Consistent marginals for the spin-(1, ½) Ising–Heisenberg comb with biquadratic exchange

Each cell n ∈ ℤ has spins aₙ and bₙ of lengths 1 and ½ (ħ = 1), and

H = Σₙ [aₙ·aₙ₊₁ + 1.5 aᶻₙbᶻₙ + (aₙ·aₙ₊₁)²].

Bound the ground-state energy per cell, e, by requiring a cluster's density matrix to look translation invariant.

Gaps and percentages come from the printed, rounded numbers, unless stated otherwise.

On the consecutive sites a₁, b₁, a₂, sharing each term equally among its copies gives

K = a₁·a₂ + (3/2) aᶻ₁bᶻ₁ + (a₁·a₂)²,

whose translates add up to H. The sectors of K begin at (5 − √73)/8 ≈ −0.4430005 for total Sᶻ = ±½ (5 states), 0.307 for ±3/2 (3) and 2.75 for ±5/2 (1). So e ≥ −0.44301 (bounds are verified and rounded outwards). Averaged over translations, the true state has the same reduced density matrix (marginal) on a₁ and a₂, and minimizing ⟨K⟩ under that condition raises the bound to −0.375. To see what matters, each row below requires one more operator to have the same mean on all its copies in the cluster. Each was picked for its gain and simplicity, from up to 13 tried at that step. Any last rows that gained almost nothing are left out.

operator | copies' means in the previous optimal density matrix | e ≥ | part of the full gain so far
(aᶻₙ)² | 0.68, 0.32 | −0.375 | 100%

The multipliers of these conditions add terms that cancel between translates. Rounded, they give the certificate

K′ = a₁·a₂ + 1.5 aᶻ₁bᶻ₁ + (a₁·a₂)² + 0.375 (aᶻ₁)² − 0.375 (aᶻ₂)².

On |1, ½, −1⟩, |1, −½, 0⟩, |0, ½, 0⟩, |0, −½, 1⟩, |−1, ½, 1⟩ the matrix is [[1.75, 0, 0, 0, 1], [0, 0.625, 0, 1, 0], [0, 0, 2, 0, 0], [0, 1, 0, 0.625, 0], [1, 0, 0, 0, 0.25]]. The sectors of K′ begin at −0.375 for total Sᶻ = ±½, 0.125 for ±3/2 and 2.75 for ±5/2. So e ≥ −0.375.

On a₁…a₃, equal shares give −0.2632, and equal marginals on a₁b₁a₂ and a₂b₂a₃ give −0.1639.

operator | copies' means in the previous optimal density matrix | e ≥ | part of the full gain so far | lost if only this row is dropped (from unrounded values)
aᶻₙbᶻₙ(aᶻₙ₊₁)² | −0.25, 0.01 | −0.1850 | 79% | 1%
aᶻₙbᶻₙ | −0.251, −0.191 | −0.1802 | 84% | 2%
(aᶻₙ)² | 0.649, 0.693, 0.658 | −0.1781 | 86% | 1%
aₙ·aₙ₊₁ | −0.925, −0.964 | −0.1771 | 87% | 4%
(aₙ·aₙ₊₁)² | 1.104, 1.080 | −0.1761 | 88% | 2%
bᶻₙaᶻₙ₊₁ | 0.071, 0.108 | −0.1742 | 90% | 2%

Rounded, the multipliers of these conditions give

K″ = 0.7 a₁·a₂ + 0.3 a₂·a₃ + 0.55 aᶻ₁bᶻ₁ + 0.95 aᶻ₂bᶻ₂ + 0.65 (a₁·a₂)² + 0.35 (a₂·a₃)² − 0.25 aᶻ₁bᶻ₁(aᶻ₂)² + 0.25 aᶻ₂bᶻ₂(aᶻ₃)² − 0.05 (aᶻ₁)² + 0.1 (aᶻ₂)² − 0.05 (aᶻ₃)² − 0.1 bᶻ₁aᶻ₂ + 0.1 bᶻ₂aᶻ₃.

The lowest sectors of K″ begin at −0.1779 for total Sᶻ = 0, −0.169 for ±1 and 0.123 for ±2. So e ≥ −0.1779. The last row's −0.1742 uses the multipliers before rounding, and the full −0.1639 uses all the conditions, in separate certificates.

Matrix-product states of bond dimension χ give e ≤ 0.061 (χ = 2), −0.006 (χ = 4) and −0.011 (χ = 8 to 32). The best product state found has 0.250, so the correlation energy is about 0.261. The table's three lower bounds impose no condition, equal means for the terms of H, and equal marginals. The gap from the third to −0.011 is given relative to the correlation energy.

best cluster tried of each length | states | no condition | terms of H | marginals | gap | time
a₁b₁a₂ | 18 | −0.44301 | −0.44301 | −0.375 | 139% | 0.4 s
a₁…b₂ | 36 | −0.375 | −0.375 | −0.375 | 139% | 0.05 s
a₁…a₃ | 108 | −0.2632 | −0.186 | −0.1639 | 59% | 0.1 s
b₁…a₄ | 216 | −0.2632 | −0.186 | −0.155 | 55% | 0.1 s
a₁…a₄ | 648 | −0.159 | −0.073 | −0.037 | 10% | 2 s

Hence −0.037 ≤ e ≤ −0.011. The lower bound comes from the marginals on a₁…a₄, by a separate certificate that is not printed. On a₁…a₄, operators outside H close 58% of the gap left at −0.073.

uncertified mean | optimum on 3 spins | on 7 | trial state
aₙ·aₙ₊₁ | −1.000 | −0.847 | −0.810
aᶻₙbᶻₙ | −0.250 | −0.265 | −0.271
(aₙ·aₙ₊₁)² | 1.000 | 1.209 | 1.205
(aᶻₙ)² | 0.500 | 0.708 | 0.667

The optimum has entropy 1.00 bits on a₁b₁a₂ but 1.50 on a₁, a drop that no translation-invariant state can have. On a₁…a₄ the drop is 0.099 bits.

With coefficient g on O = (aₙ·aₙ₊₁)², equal marginals within b₁…a₄ and freshly optimized trial states with χ ≤ 16 give:

g | e ≥ | e ≤ | product state | gap | ⟨O⟩ at the optimum | in the trial state
0.25 | −1.4059 | −1.4011 | −1.2500 | 3.2% | 2.264 | 2.237
0.5 | −0.8641 | −0.8614 | −0.7500 | 2.4% | 2.052 | 2.073
1 | −0.155 | −0.012 | 0.250 | 55% | 1.082 | 1.284
1.5 | 0.379 | 0.565 | 1.083 | 36% | 1.053 | 1.111
2 | 0.901 | 1.108 | 1.625 | 40% | 1.037 | 1.069

The row g = 1 is H itself, and its trial state is lower than the earlier ones, so finally −0.037 ≤ e ≤ −0.012.